Weighted Anderson clusters for the spin-1 Heisenberg diamond chain with bonds between its nodes

Each cell n ∈ ℤ has spins aₙ, bₙ and cₙ of length 1 (ħ = 1), and

H = Σₙ [aₙ·bₙ + aₙ·cₙ + bₙ·aₙ₊₁ + cₙ·aₙ₊₁ + bₙ·cₙ − 2 aₙ·aₙ₊₁].

Bound the ground-state energy per cell, e, by sharing each coupling among its copies in a finite cluster, equally and then optimally.

Gaps come from the printed, rounded bounds. A tiny safety margin can put a bound just below a level that is a round number.

If the translates of K add up to H, then e is at least K's lowest level. All bounds are verified and rounded outwards. On the consecutive sites a₁, b₁, c₁, a₂ (written a₁…a₂), equal shares give

K = a₁·b₁ + a₁·c₁ + b₁·a₂ + c₁·a₂ + b₁·c₁ − 2 a₁·a₂.

For total spin 0, with a₁ + b₁ of length 0, 1 or 2, the matrix is [[−4, −2√3, 0], [−2√3, −5/2, −√15/2], [0, −√15/2, 1/2]]. The sectors of K begin at −7 for total spin 0 (3 multiplets), −6 for 1 (6), −4 for 2 (6), −1 for 3 (3) and 3 for 4 (1). So e ≥ −7.

On a₁…c₂, equal shares give

K = (1/2) (a₁·b₁ + a₂·b₂ + a₁·c₁ + a₂·c₂ + b₁·c₁ + b₂·c₂) + b₁·a₂ + c₁·a₂ − 2 a₁·a₂.

The lowest sectors of K begin at −7.000 for total spin 0 (15 multiplets), −6.792 for 1 (36), −6.180 for 2 (40) and −5.024 for 3 (29). So e ≥ −7.

The lowest multiplet has ⟨a₁·b₁⟩ = −1.50 and ⟨a₂·b₂⟩ = 0.00; ⟨a₁·c₁⟩ = −1.50 and ⟨a₂·c₂⟩ = 0.00; ⟨b₁·c₁⟩ = 1.00 and ⟨b₂·c₂⟩ = −2.00. To first order, moving part of a positive coupling to a copy with a higher mean raises the level. Optimizing and rounding gives

K = a₂·b₂ + a₂·c₂ + b₁·a₂ + c₁·a₂ + 0.5 b₁·c₁ + 0.5 b₂·c₂ − 2 a₁·a₂.

The lowest sectors of K begin at −6.00000 for total spin 0, −6.00000 for 1, −6.00000 for 2 and −5.162 for 3. So e ≥ −6.00001. This cluster's −6 in the table below was confirmed in exact arithmetic.

Matrix-product states of bond dimension χ give e ≤ −5.456 (χ = 2), −5.660 (χ = 4), −5.688 (χ = 8) and −5.689 (χ = 16 to 48). For 9 of the 13 clusters tried, picked by their results, the table has the lower bound with equal shares, that level's total spin, and the bound with optimized shares. A gap is the distance to −5.689 as a fraction of |e| ≈ 5.689.

cluster | spins | states | equal shares | total spin | gap | optimized | gap | time
a₁…a₂ | 4 | 81 | −7 | 0 | 23% | −7 | 23% | 0.02 s
a₁…b₂ | 5 | 243 | −6.568 | 1 | 15% | −6.563 | 15% | 0.02 s
a₁…c₂ | 6 | 729 | −7 | 0 | 23% | −6 | 5.5% | 0.05 s
b₁…a₃ | 6 | 729 | −7 | 0 | 23% | −6 | 5.5% | 0.05 s
c₁…b₃ | 6 | 729 | −6.586 | 1 | 16% | −6.365 | 12% | 0.04 s
b₁…b₃ | 7 | 2187 | −6.654 | 1 | 17% | −5.968 | 4.9% | 0.2 s
a₁…b₃ | 8 | 6561 | −6.123 | 1 | 7.6% | −5.950 | 4.6% | 0.6 s
b₁…a₄ | 9 | 19683 | −6.348 | 1 | 12% | −5.800 | 2.0% | 6 s
a₁…c₃ | 9 | 19683 | −6.348 | 1 | 12% | −5.800 | 2.0% | 5 s

So −5.800 ≤ e ≤ −5.689. The lower bound comes from the row b₁…a₄, by a separate certificate that is not printed. Optimized, a₁…c₂ already beats the −6.123 of eight spins with equal shares. The cluster c₁…b₃, which cuts a₁·c₁, b₁·a₂, b₁·c₁, a₁·a₂ on the left and a₃·c₃, b₃·a₄, b₃·c₃, a₃·a₄ on the right, leaves an optimized gap of 0.676, which is 2.2 times the 0.311 of a₁…c₂, which cuts b₀·a₁, c₀·a₁, a₀·a₁ on the left and b₂·a₃, c₂·a₃, a₂·a₃ on the right.

On a₁…c₃, the rounded shares below, listed from left to right, prove e ≥ −5.809. This cluster's −5.800 in the table above uses the shares before rounding. At the optimum, some state of the lowest level gives all copies of a term one mean. The means are uncertified.

term | copies' means at equal shares | new shares | common mean at the optimum | trial state
aₙ·bₙ | −1.40, −1.19, 0.00 | 0.03, 0.41, 0.56 | −1.208 | −1.206
aₙ·cₙ | −1.40, −1.19, 0.00 | 0.03, 0.41, 0.56 | −1.208 | −1.206
bₙ·aₙ₊₁ | −1.28, −1.42 | 0.57, 0.43 | −1.213 | −1.206
cₙ·aₙ₊₁ | −1.28, −1.42 | 0.57, 0.43 | −1.213 | −1.206
bₙ·cₙ | 1.00, 1.00, −2.00 | 0.29, 0.43, 0.28 | 0.975 | 1.000
aₙ·aₙ₊₁ | 0.98, 0.95 | 0.06, −2.06 | 0.966 | 0.933

With coupling J on aₙ·aₙ₊₁, the cluster a₁…c₂ has these rounded best shares. The upper bounds use χ ≤ 16.

J | equal-share bound | shares of aₙ·bₙ | aₙ·cₙ | bₙ·cₙ | e ≥ | e ≤
−0.5 | −5.5 | 0, 1 | 0, 1 | 0.5, 0.5 | −4.5 | −4.323
−1 | −6 | 0, 1 | 0, 1 | 0.5, 0.5 | −5 | −4.769
−3 | −8 | 0, 1 | 0, 1 | 0.5, 0.5 | −7 | −6.631
−4 | −9 | 0, 1 | 0, 1 | 0.5, 0.5 | −8 | −7.587